Electrons at fillings 2/11, 1/3 and 1/2 of the lowest Landau level, with Rytova–Keldysh screening

Spin-polarized electrons on the infinite plane are confined to the lowest Landau level, with ν particles per flux quantum. Lengths are in magnetic lengths ℓ, and energies in e²/ℓ. The sheet is polarizable, with screening length 1.5. The pair potential is v(r) = ∫₀^∞ exp(−z) dz/√(r² + 2.25z²), with transform v̂(k) = 2π/(k(1 + 1.5k)). We bound ε, the least interaction energy per particle less the uniform mean field, in this projected model.

Bounds are rounded outwards: lower ones and their terms down, and upper ones (the trial states' energies) up. Gaps and percentages come from the printed numbers.

The guiding centres Rⱼ have a structure factor s = ⟨|Σⱼ exp(ik·Rⱼ)|²⟩/N ≥ 0, averaged over angles and without the mean density's peak. Write x = k² and [f] = ∫s f exp(−x/2) dx. A particle has on average aₘ = 2ν − 2(−1)ᵐ + [Lₘ] ≥ 0 partners of relative angular momentum m, with Laguerre's Lₘ(x). The statistics make aₘ = 0 for even m. With U = v̂/(4π), ε = ε₀ + [U]/2, where ε₀ = −½∫U exp(−x/2) dx = −0.33301, rounded down. Since s ≥ 0, any W ≤ U has [W] ≤ [U]. A certificate is a W whose moment the constraints bound from below. Interval arithmetic proves each inequality for all x > 0.

Those are the pair constraints. For three-fermion operators O, ⟨O†O + OO†⟩ ≥ 0 gives matrix conditions on the same unknowns. T2 is for a pair with odd m and a hole with angular momentum j about it, up to some m + j. Its diagonal is aₘ/4 + [ψ] ≥ 1, where ψ = 2(i!/(i + l)!) xˡ Lᵢ⁽ˡ⁾(x)² exp(−x/2), i = min(m, j) and l = |m − j|. T1 is for three particles, up to some total angular momentum, and starts with 3a₁ + a₃ ≥ 16 − 16/(3ν).

ν = 2/11. Use T2 for m = 3 and j = 5, with ψ = (1/10)x²(10 − 10x + (5/2)x² − (1/6)x³)² exp(−x/2).
W = 0.196L₀ + 0.063L₁ + 0.02L₂ + 0.0055L₃ + 0.002ψ = 0.2845 − 0.1195x + 0.0365x²/2 − 0.0055x³/6 + 0.002ψ ≤ U

x | 0.5 | 1 | 1.7 | 4 | 7.4 | 10 | 14.2
U | 0.3431 | 0.2000 | 0.1297 | 0.0625 | 0.0362 | 0.0275 | 0.0199
W | 0.2304 | 0.1830 | 0.1297 | 0.0400 | 0.0359 | 0.0038 | 0.0105

So [W] = 0.297 − 0.569ν + 0.063a₁ + 0.005a₃ + 0.002(a₃/4 + [ψ] − 1), and ε ≥ −0.33301 + 0.09677 = −0.23624.

ν = 1/3. Use T2 for m = 1 and j = 2, with ψ = x(2 − x)² exp(−x/2). The optimum with pair constraints alone violates it, with a₁/4 + [ψ] = 0.851.
W = 0.1649L₀ + 0.043575L₁ + 0.0085L₂ + 0.001L₃ + 0.0075ψ = 0.217975 − 0.063575x + 0.0115x²/2 − 0.001x³/6 + 0.0075ψ ≤ U

x | 0.5 | 1 | 2.4 | 4 | 6.2 | 10 | 13.4
U | 0.3431 | 0.2000 | 0.0971 | 0.0625 | 0.0424 | 0.0275 | 0.0210
W | 0.1942 | 0.1645 | 0.0971 | 0.0612 | 0.0421 | 0.0229 | 0.0136

So [W] = 0.26515 − 0.43595ν + 0.0417a₁ + 0.001a₃ + 0.0075(a₁/4 + [ψ] − 1), and ε ≥ −0.33301 + 0.05991 = −0.27310.

ν = 1/2. Use T2 for m = 1 and j = 4, with ψ = (1/12)x³(4 − x)² exp(−x/2). The optimum with pair constraints alone violates it, with a₁/4 + [ψ] = 0.571.
W = 0.152L₀ + 0.043525L₁ + 0.0078L₂ + 0.0136L₃ + 0.0109ψ = 0.216925 − 0.099925x + 0.0486x²/2 − 0.0136x³/6 + 0.0109ψ ≤ U

x | 0.5 | 1 | 2 | 2.9 | 4 | 5.4 | 7 | 10
U | 0.3431 | 0.2000 | 0.1133 | 0.0826 | 0.0625 | 0.0480 | 0.0380 | 0.0275
W | 0.1738 | 0.1440 | 0.1068 | 0.0825 | 0.0610 | 0.0478 | 0.0154 | −0.3987

So [W] ≥ 0.07185 + 0.0109(a₁/4 + [ψ] − 1) + 0.0136(3a₁ + a₃ − 16/3), and ε ≥ −0.33301 + 0.03592 = −0.29709.

Upper bounds come from Hartree–Fock states. Uniform occupation gives νε₀, and each density wave adds its direct energy less its exchange.

State | ν = 2/11 | ν = 1/3 | ν = 1/2
uniform occupation | −0.0605 | −0.1110 | −0.1665
stripes | −0.1909 (period 5.5) | −0.2317 (period 4.5) | −0.2604 (period 4.3)
triangular Wigner crystal | −0.2189 | −0.2506 | −0.2677
triangular crystal of 2-particle bubbles | −0.1661 | −0.2306 | −0.2640

Optimized lower bounds follow, first from the pair constraints up to a given m, and last with one group of them left out.

Constraints | ν = 2/11 | ν = 1/3 | ν = 1/2 | Time
s ≥ 0 alone | −0.3331 | −0.3331 | −0.3331 | –
m ≤ 1 | −0.2548 | −0.2796 | −0.3018 | 0.05 s
m ≤ 3 | −0.2364 | −0.2741 | −0.3018 | 0.07 s
m ≤ 5 | −0.2307 | −0.2741 | −0.3018 | 0.07 s
m ≤ 7 | −0.2293 | −0.2741 | −0.2999 | 0.09 s
m ≤ 11 | −0.2291 | −0.2736 | −0.2998 | 0.2 s
m ≤ 15 | −0.2291 | −0.2734 | −0.2998 | 0.2 s
m ≤ 19 | −0.2290 | −0.2733 | −0.2998 | 0.2 s
pairs and T1 to 15 | −0.2290 | −0.2733 | −0.2914 | 0.4 s
pairs and T2 to 4 | −0.2290 | −0.2726 | −0.2991 | 0.3 s
pairs and T2 to 10 | −0.2289 | −0.2696 | −0.2893 | 0.5 s
pairs and T1 to 15 and T2 to 16 | −0.2286 | −0.2683 | −0.2885 | 1.4 s
m ≤ 19 without the statistics' zeros | −0.2291 | −0.2739 | −0.3015 | –
m ≤ 19 without aₘ ≥ 0 | −0.2788 | −0.2888 | −0.2999 | –

With gaps relative to the best trial state's gain over uniform occupation:
At ν = 2/11, −0.2286 ≤ ε ≤ −0.2189 (6.1%); T1 and T2 close 4.0% of the gap that pairs leave.
At ν = 1/3, −0.2683 ≤ ε ≤ −0.2506 (13%); T1 and T2 close 22% of the gap that pairs leave.
At ν = 1/2, −0.2885 ≤ ε ≤ −0.2677 (21%); T1 and T2 close 35% of the gap that pairs leave.

The first amplitudes at the relaxations' optima are uncertified, and 0 means under 0.0005.

m | 1 | 3 | 5 | 7
pseudopotential Vₘ | 0.357 | 0.248 | 0.202 | 0.175
ν = 2/11: aₘ with pair constraints | 0 | 0 | 0 | 0
with T1 and T2 | 0 | 0 | 0 | 0.58
in the best trial state | 0.01 | 0.09 | 0.46 | 1.09
ν = 1/3: aₘ with pair constraints | 0 | 0.38 | 4.95 | 0.91
with T1 and T2 | 0 | 1.54 | 2.21 | 1.07
in the best trial state | 0.28 | 1.40 | 2.08 | 1.52
ν = 1/2: aₘ with pair constraints | 0.17 | 4.63 | 1.61 | 0
with T1 and T2 | 0.71 | 3.20 | 2.03 | 1.28
in the best trial state | 1.18 | 2.57 | 1.99 | 1.50